Bounds on the pair-binding energy of a cuboctahedron in the attractive Hubbard model

The 12 sites have one orbital each, and the 24 bonds are 1–2–3, 4–5, 6–7, 8–9–10, 11–12, 1–3, 1–4, 1–5, 2–6, 2–8, 3–9, 3–10, 4–6, 4–7, 5–10, 5–12, 6–8, 7–11, 7–12, 8–11, 9–11 and 10–12. The Hamiltonian is H = −t Σ hᵢⱼ + U Σ nᵢ↑nᵢ↓, where hᵢⱼ = Σσ (c†ᵢσ cⱼσ + h.c.) hops along a bond. Here t = 1 and U = −3, so energies are in units of t.

E(N) is the lowest energy of this finite lattice model with N electrons and any spin. We bound Δ = E(12) + E(10) − 2E(11).

Bounds are rounded outwards (lower ones down, upper ones up, after a tiny safety margin that can shift even round values). Differences and percentages come from the printed numbers.

The one-electron levels are −4, −2 (three times), 0 (three times) and 2 (five times), so 11 free electrons leave an open shell, with three in the three orbitals at 0.

energy | N = 10 | N = 11 | N = 12 | second difference
free electrons | −20.000 | −20.000 | −20.000 | 0.000
least interaction energy | −15 | −15 | −18 | −3
best determinant found (upper bounds) | −27.035 | −27.993 | −29.773 | −0.822
Lanczos vector (upper bounds) | −28.066 | −29.007 | −30.910 | −0.962

The Lanczos vectors have spins 0, 1/2 and 0. To prove Δ < 0, a lower bound on E(11) must exceed the mean of its neighbours' upper bounds, −29.488. For each N we minimize ⟨H⟩ over moments for which ⟨A†B⟩ is a positive semidefinite matrix and ⟨A†(Σnᵢ − N)⟩ = 0, averaging over the 48 permutations of the sites that preserve H, and verify the dual solution in interval arithmetic. For N = 11 every multiplet has a member with total Sᶻ = ½, so that is fixed too. Rung 0 draws A and B from 1, cᵢσ, nᵢ, nᵢ↑nᵢ↓, cᵢ↑cᵢ↓ and the spins Sᵢ, and each later rung adds a family, all together with adjoints, spin-rotated images and i ↔ j.

rung | added | most moments | seconds | E(10) ≥ | E(11) ≥ | E(12) ≥ | Δ ≥ | Δ ≤
0 | – | 43 | 0.2 | −35.001 | −35.001 | −38.001 | −14.988 | 11.026
1 | nᵢ↓cᵢ↑ on the 12 sites | 59 | 0.1 | −29.329 | −30.600 | −32.319 | −3.634 | 2.224
2 | c†ⱼ↓cᵢ↑cᵢ↓ on the 24 bonds | 160 | 0.4 | −29.309 | −30.539 | −32.221 | −3.516 | 2.102
3 | nᵢcⱼ↑ on the 24 bonds | 323 | 1.5 | −28.564 | −29.838 | −31.446 | −1.996 | 0.700
4 | c†ᵢσ cⱼσ′ and cᵢσ cⱼσ′ on the 24 bonds | 479 | 2.5 | −28.550 | −29.833 | −31.428 | −1.964 | 0.690
5 | Sᶻᵢcⱼ↑ + S⁻ᵢcⱼ↓ on the 24 bonds | 709 | 5.8 | −28.517 | −29.792 | −31.384 | −1.887 | 0.608

No rung decides the sign of Δ, which the trial states put at −0.962. The last brackets on the three energies are 0.451, 0.785 and 0.474 wide, which makes that on Δ 2.495 wide, or 259% of the trial states' |Δ|.

Rung 5 gives these bounds when it is told less about the sector. With only the mean number fixed, it admits an equal mixture of 10 and 12 electrons, so no list of operators could prove Δ < 0.

rung 5 with | E(10) ≥ | E(11) ≥ | E(12) ≥ | Δ ≥ | Δ ≤
no condition on Sᶻ | −28.517 | −29.982 | −31.384 | −1.887 | 0.988
only ⟨Σnᵢ⟩ = N | −28.518 | −29.983 | −31.385 | −1.889 | 0.990

These are some of the last rung's uncertified moments, with the symmetry-averaged trial states' in brackets.

moment | N = 10 | N = 11 | N = 12
⟨n₁⟩ | 0.833 (0.833) | 0.917 (0.917) | 1.000 (1.000)
Σ⟨nᵢ↑nᵢ↓⟩ | 3.225 (3.115) | 3.633 (3.406) | 4.204 (4.097)

Around other electron numbers, rung 5 gives:

N | E(N) ≥ | E(N) ≤ | Δ ≥ | trial Δ | Δ ≤
7 | −22.337 | −21.833 | – | – | –
8 | −25.245 | −24.975 | 0.972 | 2.069 | 2.609
9 | −26.641 | −26.048 | −1.666 | −0.945 | 0.241
10 | −28.517 | −28.066 | −0.301 | 1.077 | 1.979
11 | −29.792 | −29.007 | −1.887 | −0.962 | 0.608
12 | −31.384 | −30.910 | −0.337 | 1.086 | 2.034
13 | −32.365 | −31.727 | −1.664 | −0.964 | 0.312
14 | −33.734 | −33.508 | 0.949 | 2.037 | 2.489
15 | −33.702 | −33.252 | – | – | –